Young-diagram inequalities for the SU(4) period-three chain

For each n ∈ ℤ, the sites aₙ, bₙ and cₙ have four states (colours), P swaps two sites, and

H = Σₙ [2 P(aₙ, bₙ) + 4 P(bₙ, cₙ) + 3 P(cₙ, aₙ₊₁)].

Bound the ground-state energy per cell, e, in exact rationals.

Bounds and percentage ranges are rounded outwards (lower ends down, upper ends up), but values after ≈ are rounded to the nearest. The gap and percentages come from the printed bounds.

Averaged over n, let x = ⟨P(aₙ, bₙ)⟩, y = ⟨P(bₙ, cₙ)⟩ and z = ⟨P(cₙ, aₙ₊₁)⟩, so that e = 2x + 4y + 3z. A block here is two groups of sites, with one coupling inside each and one between them. The sum P(A) of all swaps in a group equals Σ(column − row) over the boxes of its Young diagram, which has at most four rows and is written by row lengths. The swaps across are P(A; B) = P(A ∪ B) − P(A) − P(B), and α⊗β → γ gives the diagrams of A, B and A ∪ B. A block's lowest level is a linear inequality on the means, and a linear program combines these.

Single bonds give x ≥ −1, y ≥ −1 and z ≥ −1, so e ≥ −2 − 4 − 3 = −9. Such blocks of three, four, five or six gain nothing in x, y and z alone.

Bring in the uncoupled p = ⟨P(aₙ, cₙ)⟩ and q = ⟨P(bₙ, aₙ₊₁)⟩, which must cancel in the end:
- 2P(a₁, c₁; b₁) − P(a₁, c₁) is least for [11]⊗[1] → [111], at 2(−3 + 1) − (−1) = −3, tied with [2]⊗[1] → [21], so 2x + 2y − p ≥ −3.
- P(b₁, c₁, b₂, c₂; a₂) is least for [211]⊗[1] → [2111], at −5 + 2 = −3, so x + z + p + q ≥ −3.
- 2P(b₁, a₂; c₁) − P(b₁, a₂) is least for [11]⊗[1] → [111], at 2(−3 + 1) − (−1) = −3, tied with [2]⊗[1] → [21], so 2y + 2z − q ≥ −3.
Then e = (2/3)(2x + 2y − p) + (2/3)(x + z + p + q) + (4/3)y + (2/3)(2y + 2z − q) + z ≥ −2 − 2 − 4/3 − 2 − 1 = −25/3 ≈ −8.3333. An optimal point is x = −2/3, y = −1, z = −1, p = −1/3, q = −1.

Bring in the uncoupled r = ⟨P(aₙ, aₙ₊₁)⟩, which must cancel in the end:
- 3P(a₁, c₁, a₂; b₁) − P(a₁, c₁, a₂) is least for [111]⊗[1] → [1111], at 3(−6 + 3) − (−3) = −6, tied with [21]⊗[1] → [211] and [3]⊗[1] → [31], so 3x + 3y − z − p + 3q − r ≥ −6.
- P(a₁, b₁, c₁, b₂, c₂; a₂) is least for [221]⊗[1] → [2211], at −5 + 2 = −3, tied with [311]⊗[1] → [3111], so x + z + p + q + r ≥ −3.
- 2P(a₁, a₂; b₁) − P(a₁, a₂) is least for [11]⊗[1] → [111], at 2(−3 + 1) − (−1) = −3, tied with [2]⊗[1] → [21], so 2x + 2q − r ≥ −3.
Then e = (1/12)(3x + 3y − z − p + 3q − r) + (1/3)(2x + 2y − p) + (5/12)(x + z + p + q + r) + (1/3)(2x + 2q − r) + (5/12)y + (4/3)(2y + 2z − q) ≥ −1/2 − 1 − 5/4 − 1 − 5/12 − 4 = −49/6 ≈ −8.1667. An optimal point is x = −5/6, y = −1, z = −5/6, p = −2/3, q = −2/3, r = 0.

All two-group blocks of up to six among seven consecutive sites (ordered a₁, b₁, c₁, a₂, …), with 18 unknowns, give e ≥ −154/19 ≈ −8.1053 from 11 inequalities, a separate certificate that is not printed. The uncoupled p, q and r were picked with hindsight, by trying subsets of the means in this program's certificate.

From above, take products of antisymmetrized blocks. A swap is −1 inside one, and between blocks its mean is the chance of equal colours. Periods of 1, 2, 3 and 4 cells were searched.
- Single sites, repeated every cell: give colour 1 to a₁, colour 2 to b₁ and colour 3 to c₁. Then x = 0, y = 0 and z = 0, so e ≤ 0.
- Pairs, repeated every four cells: antisymmetrize a₁b₁ in colours {1, 2}, c₁a₂ in colours {3, 4}, b₂c₂ in colours {1, 2}, a₃b₃ in colours {3, 4}, c₃a₄ in colours {1, 2} and b₄c₄ in colours {3, 4}. Then x = (−2×1 + 2×0)/4 = −1/2, y = (2×0 − 2×1)/4 = −1/2 and z = (−2×1 + 2×0)/4 = −1/2, so e ≤ −9/2 = −4.5.
- Up to four sites, repeated every two cells: antisymmetrize b₁c₁a₂ in colours {1, 2, 3} and b₂c₂a₃ in colours {1, 2, 4}. Then x = 2/9, y = −1 and z = −1, so e ≤ −59/9 ≈ −6.5556.

Numerically, weighted clusters of 8 sites certify e ≥ −7.860 (0.7 s for the best cluster tried), and a matrix-product state of bond dimension 32 certifies e ≤ −7.536 (4 s). The gap between the rational bounds −154/19 (from all two-group blocks) and −59/9 is 1.55, about 16% of the best upper bound's depth below the infinite-temperature energy of 2.25. By the numerical bounds, the rational lower bound's own error is 15 to 37% of that gap.

The matrix-product state has x = −0.619, y = −0.927, z = −0.864, p = −0.265, q = −0.620 and r = 0.150 (uncertified).